Proving the ground-state spin of two spin-1 ions bridged by a radical ligand as the crystal field varies

The cluster has seven orbitals and five electrons, with model parameters in eV:
- ions A and B: orbitals d₁, d₂ and d₃ at ε = −4.2, with d₁ raised by 0.5; U = 5, J = 0.8
- ligand L: orbital π at ε = −0.5; U = 3
Each atom has Σ εᵢnᵢ + U Σ nᵢ↑nᵢ↓, plus Kanamori's (U − 5J/2)nᵢnⱼ − 2J Sᵢ·Sⱼ + J(c†ᵢ↑c†ᵢ↓cⱼ↓cⱼ↑ + h.c.) for each pair of its orbitals. The hopping −t Σσ (c†ᵢσ cⱼσ + h.c.) has t = 0.5 for A(d₁)–L(π) and B(d₁)–L(π); t = 0.1 for A(d₁)–B(d₁).

Let H(λ) be this Hamiltonian with λ eV added to the levels of A(d₃) and B(d₃). E(S) is the finite model's lowest energy with five electrons and total spin S. Which spin is lowest at each point of 0 ≤ λ ≤ 1.5?

Lower bounds are rounded down (after a tiny safety margin that can shift even round values), intervals where the spin is proved are rounded inwards, and those that contain a crossing outwards. Percentages come from the printed intervals.

Values on a grid prove nothing in between, but each E is a minimum of functions linear in λ, and so is concave. It therefore lies above the chord through any two lower bounds, between their points, and below the straight line ⟨H(λ)⟩ of any one trial state, whose slope is that state's occupation of the raised orbitals. The lower bounds below come from verified Cholesky factorizations (the numbers of multiplets are 490 for S = 1/2, 224 for S = 3/2 and 21 for S = 5/2; 0.4 s in all), and the lines from the lowest state at each point, rounded upwards.

λ | E(1/2) ≥ | line above E(1/2) | E(3/2) ≥ | line above E(3/2) | E(5/2) ≥ | line above E(5/2)
0 | −12.2949 | −12.2948 + 2.0001λ | −12.3147 | −12.3146 + 2.0001λ | −12.3343 | −12.3342 + 2.0001λ
0.3 | −11.6949 | −12.2948 + 2.0001λ | −11.7147 | −12.3146 + 2.0001λ | −11.7343 | −12.3342 + 2.0001λ
0.4 | −11.5094 | −11.9096 + 1.0007λ | −11.5147 | −12.3146 + 2.0001λ | −11.5343 | −12.3342 + 2.0001λ
0.5 | −11.4094 | −11.9095 + 1.0006λ | −11.3922 | −11.8924 + 1.0006λ | −11.3343 | −12.3342 + 2.0001λ
0.525 | −11.3843 | −11.9095 + 1.0006λ | −11.3891 | −11.3896 + 0.0011λ | −11.2843 | −12.3342 + 2.0001λ
0.6 | −11.3382 | −11.3386 + 0.0009λ | −11.3890 | −11.3895 + 0.0011λ | −11.1343 | −12.3342 + 2.0001λ
1 | −11.3379 | −11.3384 + 0.0007λ | −11.3887 | −11.3893 + 0.0008λ | −11.1001 | −11.0999 + 0.0001λ
1.5 | −11.3376 | −11.3382 + 0.0005λ | −11.3883 | −11.3891 + 0.0006λ | −11.1001 | −11.0999 + 0.0001λ

Between λ = 0.4 and 0.5, the chord under E(1/2) minus the line −12.3342 + 2.0001λ above E(5/2) goes from 0.02476 to −0.07525, which gives S = 5/2 from 0.4 up to 0.4247. Between λ = 0.5 and 0.525, the chord under E(3/2) minus the line −11.9095 + 1.0006λ above E(1/2) goes from 0.0170 to −0.004915, which gives S = 1/2 from 0.5 up to 0.5193. Between λ = 0.525 and 0.5, the chord under E(1/2) minus the line −11.3896 + 0.0011λ above E(3/2) goes from 0.0047225 to −0.02035, which gives S = 3/2 from 0.525 down to 0.5203. The points were chosen one at a time, each near the middle of a long stretch that was still open. Using every interval's chords and the lines from its two ends, they decide this much:

point added | proved | share of the range left open
0 and 1.5 | S = 5/2 on (0, 0.01); S = 3/2 on (1.43, 1.5) | 95%
1 | S = 5/2 on (0, 0.01); S = 3/2 on (0.95, 1.5) | 63%
0.5 | S = 5/2 on (0, 0.12); S = 1/2 on (0.48, 0.51); S = 3/2 on (0.65, 1.5) | 33%
0.3 | S = 5/2 on (0, 0.35); S = 1/2 on (0.48, 0.51); S = 3/2 on (0.65, 1.5) | 18%
0.6 | S = 5/2 on (0, 0.35); S = 1/2 on (0.48, 0.51); S = 3/2 on (0.53, 1.5) | 10%
0.4 | S = 5/2 on (0, 0.424); S = 1/2 on (0.425, 0.517); S = 3/2 on (0.529, 1.5) | 0.87%
0.525 | S = 5/2 on (0, 0.4247); S = 1/2 on (0.425, 0.5193); S = 3/2 on (0.5203, 1.5) | 0.087%

The sextet and the doublet cross somewhere in 0.4247 ≤ λ ≤ 0.4250. At λ = 0.4 their lines' slopes are 2.0001 and 1.0007, so raising λ favours the doublet. The doublet and the quartet cross somewhere in 0.5193 ≤ λ ≤ 0.5203. At λ = 0.525 their lines' slopes are 1.0006 and 0.0011, so raising λ favours the quartet.